Covering a molecule with small reduced density matrices: 10 electrons in 8 orbitals of the molecule C1NCO1 with its C1–O bond stretched to 2.20 Å

The molecule C₂H₅NO (SMILES C1NCO1, with its heavy atoms numbered from the left), with its C1–O bond stretched from 1.42 to 2.20 Å. Bond lengths in Å: C1–N 1.33; C1–H6 1.08. We keep 10 electrons in 8 atom-centred combinations of RHF/6-31G orbitals, and freeze the other 22. They are 1 = sp(C1→N), 2 = sp(N→C1), 3 = sp(C1→H6), 4 = s(H6), 5 = p(O), 6 = p(C1), 7 = p(N), 8 = p′(O).

H = Σ h_pq E_pq + ½ Σ (pq|rs)(E_pq E_rs − δ_qr E_ps), where E_pq = a_p†a_q + b_p†b_q, and a and b annihilate up and down electrons. Our bounds are for this finite model, defined by these rounded integrals, with h_pq = h_qp, (pq|rs) = (qp|rs) = (rs|pq) and all others zero. Repulsion integrals under 6 were replaced by their mean field. All energies are in millihartree.
h11 = −3930, h22 = −4197, h33 = −3750, h44 = −2797, h55 = −3705, h66 = −3711, h77 = −3653, h88 = −3641, h12 = −611, h13 = −106, h14 = −99, h15 = 31, h16 = −123, h17 = −129, h18 = 15, h23 = 11, h24 = −58, h25 = 4, h26 = −52, h27 = 9, h28 = −1, h34 = −407, h35 = 5, h36 = −71, h37 = −30, h38 = −9, h45 = 5, h46 = −46, h47 = −7, h48 = 8, h56 = 24, h57 = 46, h58 = −4, h67 = −101, h68 = 22, h78 = 1
(11|11) = 797, (11|22) = 554, (11|33) = 653, (11|44) = 374, (11|55) = 241, (11|66) = 604, (11|77) = 403, (11|88) = 234, (22|22) = 984, (22|33) = 401, (22|44) = 268, (22|55) = 241, (22|66) = 409, (22|77) = 699, (22|88) = 232, (33|33) = 825, (33|44) = 504, (33|55) = 224, (33|66) = 613, (33|77) = 311, (33|88) = 218, (44|44) = 826, (44|55) = 174, (44|66) = 372, (44|77) = 226, (44|88) = 170, (55|55) = 734, (55|66) = 276, (55|77) = 226, (55|88) = 660, (66|66) = 631, (66|77) = 326, (66|88) = 266, (77|77) = 726, (77|88) = 219, (88|88) = 730
(12|12) = 16, (13|13) = 65, (14|14) = 7, (16|16) = 63, (17|17) = 8, (23|23) = 6, (27|27) = 73, (34|34) = 14, (36|36) = 68, (58|58) = 36
(11|12) = 27, (11|13) = 18, (11|14) = 26, (11|15) = 6, (11|16) = 22, (11|17) = 36, (11|27) = 7, (11|34) = −22, (11|36) = −14, (11|46) = 8, (11|56) = 9, (11|68) = 6, (22|12) = 16, (22|13) = 18, (22|14) = 19, (22|16) = 20, (22|17) = 6, (22|23) = −38, (22|26) = −9, (22|34) = −11, (22|36) = −7, (22|46) = 6, (22|67) = −8, (22|78) = −7, (33|13) = 17, (33|14) = 6, (33|17) = 29, (33|23) = 21, (33|36) = 7, (33|38) = −6, (33|56) = 10, (33|67) = −7, (33|68) = 7, (44|13) = 14, (44|14) = −28, (44|17) = 13, (44|23) = 13, (44|34) = 25, (44|36) = 7, (44|46) = −10, (44|47) = 6, (55|13) = −8, (55|14) = 6, (55|16) = 23, (55|17) = 9, (55|27) = 15, (55|36) = 11, (55|46) = 7, (55|56) = 7, (55|57) = −7, (66|14) = 15, (66|16) = 39, (66|17) = 28, (66|23) = 9, (66|27) = 12, (66|34) = −12, (66|36) = 25, (66|46) = 9, (66|58) = 6, (77|13) = 14, (77|14) = 13, (77|16) = 9, (77|17) = −15, (77|23) = −25, (77|27) = −23, (77|34) = −7, (77|67) = −9, (88|13) = −9, (88|14) = 6, (88|16) = 20, (88|17) = 8, (88|27) = 13, (88|36) = 9, (88|46) = 7, (88|56) = 7, (88|57) = −6, (88|68) = 6
(12|13) = 6, (13|14) = −6, (13|16) = −6, (16|17) = 10, (16|27) = 17, (16|36) = 25, (27|36) = 7

We want to raise a lower bound on the energy E of the lowest singlet by treating small clusters of orbitals exactly. Which clusters should they be, and how much does it matter that they agree where they overlap? The variational 2-RDM (two-electron reduced density matrix) lower bound, or bootstrap, is a semidefinite program. Its unknowns are the one- and two-body moments (expectation values), and it minimizes ⟨H⟩ under conditions that the true state meets. The moments that it finds, the minimizer, need not be those of any state. They can be taken real, and averaged over spin rotations. We start with the sum rules ⟨N⟩ = 10, ⟨E_pq N⟩ = 10⟨E_pq⟩ and ⟨S²⟩ = 0, and with ⟨O†O⟩ ≥ 0 for every O that removes two electrons (the P condition), adds two (Q) or moves one (G). At each step we try several further conditions, and keep the cheapest that gains at least two thirds as much as the best.

For orbital 1, say, α1 = a1†a1, β1 = b1†b1, α1′ = 1 − α1, n1 = E11, q1 = n1 − 1, S1 is its spin, and s1 projects on single occupation. A configuration lists the number of electrons in each orbital. The upper bound comes from a trial state, here the lowest singlet eigenvector, at −22752.979. Its main configurations, with their weights rounded down, are 11112022 14.3%, 11112112 11.7%, 02112112 7.8%, 11202022 7.8%, 02112022 5.6%, 11202112 5.5%. Numbers are computed in floating point unless they are called proved. Proved bounds are rounded outwards. Unproved energies and gains can be off by 1 in their last digit, as we round them so that they add up. Working uses the printed numbers, an expectation value given without working uses the unrounded moments, and a 0 may be a small number rounded.

Step 1. P, Q and G give −22758.902, which leaves a gap of 5.923. We show a few of the moments, rounded, in units of 10⁻⁴. We mostly pick ones that differ a lot from the trial state's, or that a test below depends on.
moment | meaning | trial state | minimizer
q2q7 | excess electrons in sp(N→C1) times excess electrons in p(N) | 93 | 54
S1·S2 | spin correlation of sp(C1→N) and sp(N→C1) | −4068 | −4110
S2·S4 | spin correlation of sp(N→C1) and s(H6) | 69 | 130
S3·S7 | spin correlation of sp(C1→H6) and p(N) | −112 | −184
E31 | an electron from sp(C1→N) to sp(C1→H6) | −20 | −10
E63² | a pair from sp(C1→H6) to p(C1) | −138 | −251
E26E72 | electrons from p(C1) to sp(N→C1) and from sp(N→C1) to p(N) | −4240 | −4174
Against the trial state, the minimizer changes the terms of H that move no electrons by −7.53. Among the others, it saves most on moving an electron from sp(C1→N) to sp(C1→H6) (−0.89), then a pair from sp(C1→H6) to p(C1) (−0.77), then a pair from sp(N→C1) to p(N) (−0.59).

Erdahl's T1 condition is ⟨O†O + OO†⟩ ≥ 0 for any sum O of products of three annihilators. The three-body terms cancel. T2 is like T1, but for products of a creator followed by two annihilators. The negative eigenvalues of the whole T1 matrix, over spin orbitals, add up to −1171 in those units, with most weight on products of the orbitals 346 (8%), 127 (7%), 234 (5%) and 134 (5%). Those of T2 add up to −6502, led by 7†34 (3%), 6†34 (2%), 3†34 (2%) and 6†12 (2%).

To find the numbered tests, we scan thousands of simple inequalities at the minimizer, and pick a few that it breaks, favouring short ones with a large estimated gain.

(1) An odd number of electrons in sp(C1→N), sp(N→C1) and p(N) leaves a net spin. With Y = q1 + q2 + q7 and T = S1 + S2 + S7, Y + 2Tz is odd, so its square is at least 1, and averaging over rotations gives 3Y² + 4T² ≥ 3.
⟨Y²⟩ = ⟨3 − s1 − s2 − s7 + 2 q1q2 + 2 q1q7 + 2 q2q7⟩ = 30000 − 5533 − 5529 − 4222 + 2(−4420) + 2(−135) + 2(54) = 5714
⟨T²⟩ = ⟨¾ s1 + ¾ s2 + ¾ s7 + 2 S1·S2 + 2 S1·S7 + 2 S2·S7⟩ = ¾(5533) + ¾(5529) + ¾(4222) + 2(−4110) + 2(−143) + 2(113) = 3183
⟨3Y² + 4T² − 3⟩ = 3(5714) + 4(3183) − 30000 = −126, which is impossible. The trial state gives 106.

(2) This tests the amplitude for moving an electron from p(C1) to p(N) with the T1 operators u = a1a2a6 and v = a1a2a7, writing (u,v) for ⟨u†v + vu†⟩.
(u,u) = ⟨α1α2α6 + α1′α2′α6′⟩ = ⟨¼ + ¼ q1q2 + ¼ q1q6 + ¼ q2q6 + ⅓ S1·S2 + ⅓ S1·S6 + ⅓ S2·S6⟩ = 2500 + ¼(−4420) + ¼(−117) + ¼(90) + ⅓(−4110) + ⅓(114) + ⅓(−158) ≈ 3.6
(v,v) = ⟨α1α2α7 + α1′α2′α7′⟩ = ⟨¼ + ¼ q1q2 + ¼ q1q7 + ¼ q2q7 + ⅓ S1·S2 + ⅓ S1·S7 + ⅓ S2·S7⟩ = 2500 + ¼(−4420) + ¼(−135) + ¼(54) + ⅓(−4110) + ⅓(−143) + ⅓(113) = −5.25, which is already impossible
(u,v) = ⟨−a7†a6 + a7†a6α1 + a7†a6α2⟩ = ⟨−⅙ E76 + ⅙ E76q1 + ⅙ E76q2 − ⅙ E16E71 − ⅙ E26E72⟩ = −⅙(7397) + ⅙(−1323) + ⅙(1271) − ⅙(−3222) − ⅙(−4174) ≈ −8.8
For O = u + v, (O,O) = 3.6 + (−5.25) + 2(−8.8) = −19.25, which is impossible. The trial state gives 7.8.

We can ask that a few orbitals have a positive reduced density matrix, with only the electron numbers and spins that the other orbitals can complete. Its higher moments are new unknowns, shared with any other condition on those orbitals.
A condition's cost is its number of Lagrange multipliers: one for an equation or inequality, and r(r + 1)/2 for each spin block with r rows, which makes 6304 for P, Q and G. Its least eigenvalue is that of its matrix at the current minimizer, in the moments' units, with a row for each distinct product of operators. Its gain is the rise in the bound when we add it and solve again. A density matrix has a row for each allowed state. Higher moments are chosen to make the least eigenvalue as large as possible, even where kept conditions share them.
We rank the small sets of orbitals by an estimate of their gain, and try the leading ones and a few others. Once we have kept two sets of four orbitals, we rank only sets of three, and try a set of four only if a test points to it or it was a runner-up in the last step.
condition | cost | least eigenvalue | gain
density matrix of {1,2,7} | 105 | −0.41 | 0.134
density matrix of {1,2,8} | 105 | −0.03 | 0.001
density matrix of {1,3,4} | 105 | −1.3 | 0.156
density matrix of {3,4,6} | 105 | −2.1 | 0.468
density matrix of {3,4,7} | 105 | −1.7 | 0.523
density matrix of {1,2,6,7} | 902 | −0.56 | 0.665
density matrix of {1,3,4,6} | 902 | −0.78 | 1.535
density matrix of {2,3,4,6} | 902 | −0.80 | 1.265
We keep the density matrix of {1,3,4,6}, and the gap falls to 4.388.

T2′ extends T2 by letting each of its two squares add its own single annihilators, on any of the same orbitals, to O. Braces limit O to some orbitals. Doublet or quartet limits O to that spin. An independent density matrix keeps its higher moments to itself, which matters only if it has two or more orbitals in common with another. Three-positivity is ⟨O†O⟩ ≥ 0 for every O with terms of degree one and three, with the three-body moments as new unknowns.
How much of that density matrix was needed? Each of these follows from it, and is tried in its place.
condition | cost | least eigenvalue | gain | part of its gain
T1 on {1,3,4,6} | 220 | −19 | 0.307 | 20%
quartet T2 on {1,3,4,6} | 300 | −12 | 0.294 | 19%
density matrices of {1,3,4}, {1,3,6}, {1,4,6} and {3,4,6} | 420 | −2.1 | 0.622 | 41%
independent density matrices of {1,3,4}, {1,3,6}, {1,4,6} and {3,4,6} | 420 | – | 0.578 | 38%
T2′ on {1,3,4,6} | 2928 | −35 | 1.052 | 69%
T1 on {1,3,4,6} plus T2′ on {1,3,4,6} | 3148 | – | 1.053 | 69%
three-positivity on {1,3,4,6} | 5732 | −37 | 1.354 | 88%

Step 2.
moment | meaning | trial state | minimizer
q2q7 | excess electrons in sp(N→C1) times excess electrons in p(N) | 93 | 67
S1·S2 | spin correlation of sp(C1→N) and sp(N→C1) | −4068 | −4113
S3·S7 | spin correlation of sp(C1→H6) and p(N) | −112 | −167
S4·S6 | spin correlation of s(H6) and p(C1) | −144 | −209
E31 | an electron from sp(C1→N) to sp(C1→H6) | −20 | −10

(3) This tests the amplitude for moving an electron from s(H6) to p(N) with the T1 operators u = a1a2a7 and v = a1a2a4.
(u,u) = ⟨α1α2α7 + α1′α2′α7′⟩ = ⟨¼ + ¼ q1q2 + ¼ q1q7 + ¼ q2q7 + ⅓ S1·S2 + ⅓ S1·S7 + ⅓ S2·S7⟩ = 2500 + ¼(−4416) + ¼(−151) + ¼(67) + ⅓(−4113) + ⅓(−133) + ⅓(107) ≈ −4.7, which is already impossible
(v,v) = ⟨α1α2α4 + α1′α2′α4′⟩ = ⟨¼ + ¼ q1q2 + ¼ q1q4 + ¼ q2q4 + ⅓ S1·S2 + ⅓ S1·S4 + ⅓ S2·S4⟩ = 2500 + ¼(−4416) + ¼(338) + ¼(−332) + ⅓(−4113) + ⅓(−106) + ⅓(110) ≈ 27.8
(u,v) = ⟨−a7†a4 + a7†a4α1 + a7†a4α2⟩ = ⟨−⅙ E74 + ⅙ E74q1 + ⅙ E74q2 − ⅙ E14E71 − ⅙ E24E72⟩ = −⅙(−465) + ⅙(58) + ⅙(−53) − ⅙(146) − ⅙(289) ≈ 5.8
For O = 6u − v, (O,O) = 36(−4.7) + 27.8 − 12(5.8) = −211, which is impossible. The trial state gives 147.

condition | cost | least eigenvalue | gain if independent | gain
density matrix of {1,2,6} | 105 | −0.35 | 0.037 | 0.042
density matrix of {1,2,8} | 105 | −0.17 | – | 0.037
density matrix of {1,7,8} | 105 | 0 | – | 0.000
density matrix of {3,4,7} | 105 | −0.45 | 0.052 | 0.197
density matrix of {1,2,4,7} | 902 | −0.26 | 0.713 | 0.720
density matrix of {1,2,6,7} | 902 | −0.58 | 0.653 | 0.661
density matrix of {2,3,4,6} | 902 | −0.29 | 0.131 | 0.212
density matrix of {2,3,6,7} | 902 | −0.30 | 0.479 | 0.498
We keep the density matrix of {1,2,4,7}, and the gap falls to 3.668.

Step 3.
moment | meaning | trial state | minimizer
S3·S7 | spin correlation of sp(C1→H6) and p(N) | −112 | −165
S4·S6 | spin correlation of s(H6) and p(C1) | −144 | −201
S4·S7 | spin correlation of s(H6) and p(N) | 95 | 145
E15 | an electron from p(O) to sp(C1→N) | −34 | −167
E31 | an electron from sp(C1→N) to sp(C1→H6) | −20 | −6

The negative eigenvalues of T1 add up to −679, led by 127 (7%), 126 (6%), 346 (5%) and 123 (4%). Those of T2 add up to −3596, led by 6†17 (2%), 6†34 (2%), 7†26 (2%) and 7†34 (2%).

condition | cost | least eigenvalue | gain if independent | gain
density matrix of {1,2,3} | 105 | 0.06 | 0.000 | 0.000
density matrix of {1,2,5} | 105 | 0.03 | 0.000 | 0.002
density matrix of {2,4,5} | 105 | 0.04 | 0.000 | 0.000
density matrix of {3,4,7} | 105 | −0.55 | 0.051 | 0.152
density matrix of {1,2,6,7} | 902 | −0.40 | 0.334 | 0.454
density matrix of {2,3,6,7} | 902 | −0.25 | 0.465 | 0.496
We keep the density matrix of {2,3,6,7}, and the gap falls to 3.172.

Step 4.
moment | meaning | trial state | minimizer
S3·S6 | spin correlation of sp(C1→H6) and p(C1) | 133 | 166
S3·S7 | spin correlation of sp(C1→H6) and p(N) | −112 | −149
S4·S6 | spin correlation of s(H6) and p(C1) | −144 | −186
E15 | an electron from p(O) to sp(C1→N) | −34 | −112
E31 | an electron from sp(C1→N) to sp(C1→H6) | −20 | −10
Against the trial state, the minimizer changes the terms of H that move no electrons by −3.75. Among the others, it saves most on moving an electron from sp(C1→N) to sp(C1→H6) (−0.66), then an electron from p(O) to sp(C1→N) (−0.54), then an electron from p′(O) to p(C1) (−0.49).

condition | cost | least eigenvalue | gain if independent | gain
density matrix of {1,2,3} | 105 | 0.09 | 0.000 | 0.022
density matrix of {1,2,5} | 105 | 0.02 | 0.000 | 0.005
density matrix of {1,2,6} | 105 | −0.03 | 0.001 | 0.018
density matrix of {3,4,7} | 105 | −0.10 | 0.004 | 0.082
density matrix of {3,7,8} | 105 | 0 | 0.000 | 0.000
density matrix of {1,2,6,7} | 902 | −0.26 | 0.280 | 0.462
We keep the density matrix of {1,2,6,7}, and the gap falls to 2.710.

In one more step we solve with 5 conditions, but the one that we would keep narrows the gap by only 1%. We stop without it.

These four additions cost 3608. Leaving out each addition in turn would lose 1.396, 0.484, 0.504 and 0.462. For comparison, P, Q and G would leave 1.507 with all of T1 at a cost of 15792, or 0.150 with all of T2′ at a cost of 164856.

For the conditions that we kept, the Lagrange multipliers write H as a constant plus terms with nonnegative expectation values (a sum-of-squares certificate, too long to print). Rounding them and the trial state, checking in exact arithmetic and rounding the result outwards proves −22755.691 ≤ E ≤ −22752.979.
Evaluating the certificate in the trial state shows where the remaining gap is, rounded so as to add up: 0.140 in P, 0.283 in Q, 1.449 in G, 0.311 in the density matrix of {1,3,4,6}, 0.177 in the density matrix of {1,2,4,7}, 0.181 in the density matrix of {2,3,6,7} and 0.169 in the density matrix of {1,2,6,7}.